The anatomy of a DQG certificate for the benzenium ion (C₆H₇⁺), (8e, 9o)

The model geometry is C2v, with these bond lengths in Å: C1–C2, C1–C6 1.40; C2–C3, C5–C6 1.37; C3–C4, C4–C5 1.46; C1–H1 1.08; C2–H2, C6–H7 1.08; C3–H3, C5–H6 1.08; C4–H4, C4–H5 1.10. Angles: C5–C4–C3 116°, C2–C3–C4 121°, H4–C4–C3 110°, H3–C3–C4 118°, H2–C2–C3 121°. Dihedrals: C5–C4–C3–C2 0°, C1–C2–C3–C4 0°, H4–C4–C3–C2 about 126°, H3–C3–C4–C5 180°, H2–C2–C3–C4 180°, H1–C1–C2–C3 180°. H is the Coulomb Hamiltonian of 8 electrons in the 9 natural orbitals of a ¹A₁ CASSCF/6-31G solution, with 17 inner orbitals (10 a₁, 1 b₁, 6 b₂) kept full. This finite model is defined by its integrals in double precision, and its lower bounds say nothing about the continuum.

Orbitals (C2v labels; main atomic weights):
1 (a₁): σ(C1–C2, C1–C6); C2/C6 2p 40%, C1 2s 26%, C1 2p 23%
2 (b₂): σ(C1–C2, C1–C6); C1 2p 50%, C2/C6 2p 38%
3 (b₁): π(C–C); C2/C6 2p 50%, C1 2p 34%
4 (a₂): π(C2–C3, C5–C6); C3/C5 2p 52%, C2/C6 2p 48%
5 (b₁): nonbonding; C3/C5 2p 65%, C1 2p 25%
6 (a₂): π*(C2–C3, C5–C6); C2/C6 2p 52%, C3/C5 2p 47%
7 (b₁): π*(C1–C2, C1–C6); C2/C6 2p 49%, C1 2p 41%
8 (a₁): σ*(C1–C2, C1–C6); C1 2s 36%, C2/C6 2p 30%, C2/C6 2s 18%
9 (b₂): σ*(C1–C2, C1–C6); C1 2p 44%, C2/C6 2p 30%

The determinant Φ with occupations |222200000⟩ lies at −230.9247 hartree. E is H's lowest singlet eigenvalue, in millihartree (mEh) from there, and −E will be called the correlation energy. Which spin and symmetry blocks of the D, Q and G conditions carry the lower bound, and which squares hold its slack?

Energy bounds are rounded outwards (lower ones down, upper ones up). The gaps and percentages that follow come from the printed numbers, except the channels' shares in Φ and Ψ, which are rounded to add up to 100%.

⟨H⟩ is linear in the one- and two-electron density matrices (the moments), so its minimum under conditions that every state obeys is a lower bound, here certified in interval arithmetic. The minimizing moments are called the optimum. With annihilators a, occupations n = a†a and their total N, ⟨B†B⟩ ≥ 0 for any linear combination B of monomials aa (D), a†a† (Q) or a†a (G). For aaa (T1) or a†aa (T2), the three-electron terms cancel in ⟨B†B + BB†⟩ ≥ 0. T2′ is ⟨B†B + CC†⟩ ≥ 0, where C is of type a†aa and B adds single annihilators to it. The moments are spin-invariant, and obey the sum rules ⟨X(N − 8)⟩ = ⟨XS_z⟩ = 0 for X = 1 or a†a. So the 8 electrons form 10 singlet and 18 triplet pairs, and the 10 holes 15 and 30. The singlet operators are P(p,q) = (a_p↑a_q↓ + a_q↑a_p↓)/√2, P(p,p) = a_p↑a_p↓ and C(p,q) = (a†_p↑a_q↑ + a†_p↓a_q↓)/√2, and the triplets are represented by R(p,q) = a_p↑a_q↑ and M(p,q) = a†_p↑a_q↓. Each condition thus splits into a singlet and a triplet channel, which are matrices with a row for each operator.

Full CI (1,368 ¹A₁ functions) gives a state Ψ with the leading weights |222200000⟩ 0.901, |222020000⟩ 0.021, |221111000⟩ 0.015, |222002000⟩ 0.012, |221101100⟩ 0.0083, |220220000⟩ 0.0045 and occupations 1.983, 1.978, 1.935, 1.900, 0.077, 0.060, 0.029, 0.020, 0.018. Ψ proves E ≤ −109.667 and is numerically exact, so a lower bound's gap to that is its own slack. DQG gives E ≥ −130.5 in 0.1 s, a gap of 20.833 mEh, or 19% of the correlation energy.

The multipliers found write H − L = Σ w B†B, with L the bound and w ≥ 0 in mEh, up to the sum rules and the spin average. So in Φ the squares add up to −L = 130.5 mEh. These are the largest, with the leading terms of each normalized B (all such details are uncertified).
block | terms of B that annihilate Φ | its other terms | w | ⟨B†B⟩ in Φ | product
G singlet A₁ | 0.65 C(2,9) − 0.60 C(1,8) + 0.24 C(3,7) + … | −0.15 C(4,4) + 0.10 C(1,1) + 0.10 C(7,3) + 0.08 C(9,2) − 0.08 C(8,1) + … | 1312 | 0.029 | 38.0
G singlet B₂ | 0.54 C(2,8) − 0.42 C(1,9) + 0.32 C(1,2) + … | −0.07 C(7,4) − 0.07 C(6,3) + 0.05 C(8,2) − 0.03 C(9,1) + 0.03 C(5,4) | 1268 | 0.014 | 17.8
D singlet A₁ | 0.56 P(5,5) + 0.50 P(6,6) + 0.40 P(7,7) + … | 0.18 P(4,4) + 0.08 P(3,3) + 0.03 P(2,2) + 0.03 P(1,1) | 295 | 0.039 | 11.5
G singlet A₁ | 0.47 C(4,6) + 0.37 C(3,5) + 0.33 C(5,5) + … | 0.33 C(4,4) − 0.21 C(2,2) − 0.21 C(1,1) + 0.12 C(6,4) + 0.09 C(3,3) + … | 465 | 0.021 | 9.77
That is 59% of the sum.

In Ψ they add up to the gap, and the bound would be exact if every B annihilated Ψ. These are the largest there.
block | terms of B that annihilate Φ | its other terms | w | ⟨B†B⟩ in Ψ | product
G singlet B₂ | 0.54 C(2,8) − 0.42 C(1,9) + 0.32 C(1,2) + … | −0.07 C(7,4) − 0.07 C(6,3) + 0.05 C(8,2) − 0.03 C(9,1) + 0.03 C(5,4) | 1268 | 0.0013 | 1.65
G singlet A₁ | 0.47 C(4,6) + 0.37 C(3,5) + 0.33 C(5,5) + … | 0.33 C(4,4) − 0.21 C(2,2) − 0.21 C(1,1) + 0.12 C(6,4) + 0.09 C(3,3) + … | 465 | 0.0028 | 1.30
G singlet B₂ | 0.50 C(1,2) − 0.49 C(2,8) + 0.48 C(1,9) + … | 0.03 C(7,4) + 0.02 C(6,3) − 0.02 C(5,4) + 0.02 C(9,1) − 0.01 C(8,2) | 554 | 0.0021 | 1.16
G singlet B₁ | 0.57 C(1,3) − 0.44 C(8,7) + 0.34 C(1,7) + … | −0.03 C(5,1) + 0.03 C(7,1) − 0.03 C(6,2) − 0.02 C(8,3) − 0.01 C(9,4) | 316 | 0.0031 | 0.980
That is 24% of the sum.

Each channel's share of those two sums, over all its squares before rounding, and the bound without it:
channel | rows | in Φ | in Ψ | E ≥ without it | factor on the gap
D singlet | 45 | 18% | 12% | −144.2 | ×1.66
D triplet | 36 | < 1% | 12% | −138.3 | ×1.37
Q singlet | 45 | 10% | 8% | −134.7 | ×1.20
Q triplet | 36 | < 1% | < 1% | −130.5 | ×1.00
G singlet | 81 | 59% | 51% | −717 | ×29.2
G triplet | 81 | 13% | 17% | −143.0 | ×1.60

Without the G singlet, the optimum violates G, for example on orbitals 1, 2 [σ(C1–C2, C1–C6)], 3 [π(C–C)], 4 [π(C2–C3, C5–C6)], 6 [π*(C2–C3, C5–C6)] and 7 [π*(C1–C2, C1–C6)]. Take B₁ = a†₄↑a₃↑, B₂ = a†₁↑a₂↑ and B₃ = a†₆↑a₇↑.
rounded mean of | Ψ | optimum
B₁†B₁ = n₃↑(1−n₄↑) = n₃↑ − n₃↑n₄↑ | 0.047 | 0.293
B₂†B₂ = (1−n₁↑)n₂↑ = n₂↑ − n₁↑n₂↑ | 0.008 | 0.114
B₃†B₃ = (1−n₆↑)n₇↑ = n₇↑ − n₆↑n₇↑ | 0.014 | 0.073
B₁†B₂ = a†₃↑a₄↑a†₁↑a₂↑ = a†₁↑a†₃↑a₄↑a₂↑ | 0.001 | −0.119
B₁†B₃ = a†₃↑a₄↑a†₆↑a₇↑ = a†₃↑a†₆↑a₇↑a₄↑ | −0.004 | −0.154
B₂†B₃ = a†₂↑a₁↑a†₆↑a₇↑ = a†₂↑a†₆↑a₇↑a₁↑ | 0.000 | −0.106
For B = B₁ + B₂ + B₃, the last column gives ⟨B†B⟩ = 0.293 + 0.114 + 0.073 − 2×0.119 − 2×0.154 − 2×0.106 = −0.278, against 0.063 in Ψ.

Without the D singlet, the optimum violates D, for example on orbitals 4 [π(C2–C3, C5–C6)], 5 [nonbonding] and 6 [π*(C2–C3, C5–C6)]. Take B₁ = a₄↓a₄↑, B₂ = a₅↓a₅↑ and B₃ = a₆↓a₆↑.
rounded mean of | Ψ | optimum
B₁†B₁ = n₄↑n₄↓ | 0.936 | 0.899
B₂†B₂ = n₅↑n₅↓ | 0.027 | 0.032
B₃†B₃ = n₆↑n₆↓ | 0.016 | 0.025
B₁†B₂ = a†₄↑a†₄↓a₅↓a₅↑ | −0.141 | −0.193
B₁†B₃ = a†₄↑a†₄↓a₆↓a₆↑ | −0.108 | −0.139
B₂†B₃ = a†₅↑a†₅↓a₆↓a₆↑ | 0.020 | −0.015
For B = B₁ + 2B₂ + 2B₃, the last column gives ⟨B†B⟩ = 0.899 + 4×0.032 + 4×0.025 − 4×0.193 − 4×0.139 − 8×0.015 = −0.321, against 0.272 in Ψ.

Without the G triplet, the optimum violates G, for example on orbitals 1, 2 [σ(C1–C2, C1–C6)] and 8, 9 [σ*(C1–C2, C1–C6)]. Take B₁ = a†₈↑a₁↓, B₂ = a†₁↑a₈↓ and B₃ = a†₂↑a₉↓.
rounded mean of | Ψ | optimum
B₁†B₁ = n₁↓(1−n₈↑) = n₁↓ − n₁↓n₈↑ | 0.9850 | 0.9841
B₂†B₂ = (1−n₁↑)n₈↓ = n₈↓ − n₁↑n₈↓ | 0.0033 | 0.0103
B₃†B₃ = (1−n₂↑)n₉↓ = n₉↓ − n₂↑n₉↓ | 0.0036 | 0.0069
B₁†B₂ = a†₁↓a₈↑a†₁↑a₈↓ = −a†₁↑a†₁↓a₈↓a₈↑ | 0.0464 | 0.0942
B₁†B₃ = a†₁↓a₈↑a†₂↑a₉↓ = a†₁↓a†₂↑a₉↓a₈↑ | −0.0259 | −0.0516
B₂†B₃ = a†₈↓a₁↑a†₂↑a₉↓ = −a†₂↑a†₈↓a₉↓a₁↑ | −0.0028 | 0.0014
For B = B₁ − 6B₂ + 5B₃, the last column gives ⟨B†B⟩ = 0.9841 + 36×0.0103 + 25×0.0069 − 12×0.0942 − 10×0.0516 − 60×0.0014 = −0.2030, against 0.5460 in Ψ.

Without the D triplet, the optimum violates D, for example on orbitals 3 [π(C–C)], 4 [π(C2–C3, C5–C6)], 6 [π*(C2–C3, C5–C6)] and 7 [π*(C1–C2, C1–C6)]. Take B₁ = a₆↑a₄↑ and B₂ = a₇↑a₃↑.
rounded mean of | Ψ | optimum
B₁†B₁ = n₄↑n₆↑ | 0.009 | 0.006
B₂†B₂ = n₃↑n₇↑ | 0.006 | 0.001
B₁†B₂ = a†₄↑a†₆↑a₇↑a₃↑ | −0.006 | −0.008
In the last column the cross term's size exceeds the Cauchy–Schwarz limit √(0.006×0.001) = 0.002. For B = B₁ + B₂, ⟨B†B⟩ = 0.006 + 0.001 − 2×0.008 = −0.009, against 0.003 in Ψ.

Without the Q singlet, the optimum violates Q, for example on orbitals 3 [π(C–C)], 4 [π(C2–C3, C5–C6)] and 5 [nonbonding]. Take B₁ = a†₅↑a†₅↓, B₂ = a†₄↑a†₄↓ and B₃ = a†₃↑a†₃↓.
rounded mean of | Ψ | optimum
B₁†B₁ = (1−n₅↑)(1−n₅↓) = 1 − n₅↑ − n₅↓ + n₅↑n₅↓ | 0.950 | 0.928
B₂†B₂ = (1−n₄↑)(1−n₄↓) = 1 − n₄↑ − n₄↓ + n₄↑n₄↓ | 0.036 | 0.051
B₃†B₃ = (1−n₃↑)(1−n₃↓) = 1 − n₃↑ − n₃↓ + n₃↑n₃↓ | 0.014 | 0.021
B₁†B₂ = a₅↓a₅↑a†₄↑a†₄↓ = a†₄↑a†₄↓a₅↓a₅↑ | −0.141 | −0.177
B₁†B₃ = a₅↓a₅↑a†₃↑a†₃↓ = a†₃↑a†₃↓a₅↓a₅↑ | −0.068 | −0.094
B₂†B₃ = a₄↓a₄↑a†₃↑a†₃↓ = a†₃↑a†₃↓a₄↓a₄↑ | 0.017 | −0.004
For B = B₁ + 3B₂ + 3B₃, the last column gives ⟨B†B⟩ = 0.928 + 9×0.051 + 9×0.021 − 6×0.177 − 6×0.094 − 18×0.004 = −0.122, against 0.452 in Ψ.

Dropping a single symmetry block of G gives these lower bounds, and factors on the gap.
symmetry | rows | singlet | triplet
A₁ | 21 | −369 (×12.4) | −139.7 (×1.44)
A₂ | 20 | −133.0 (×1.12) | −130.6 (×1.00)
B₁ | 20 | −135.5 (×1.24) | −130.7 (×1.01)
B₂ | 20 | −324 (×10.3) | −135.2 (×1.23)

Adding three-index channels to DQG, one at a time:
added | rows | E ≥ | gap closed | seconds
T1 doublet | 240 | −118.38 | 58% | 0.4
T1 quartet | 84 | −127.94 | 12% | 0.2
T2′ doublet | 738 | −110.601 | 96% | 2.7
T2′ quartet | 324 | −119.07 | 55% | 0.6
all four | 1386 | −110.514 | 96% | 3.9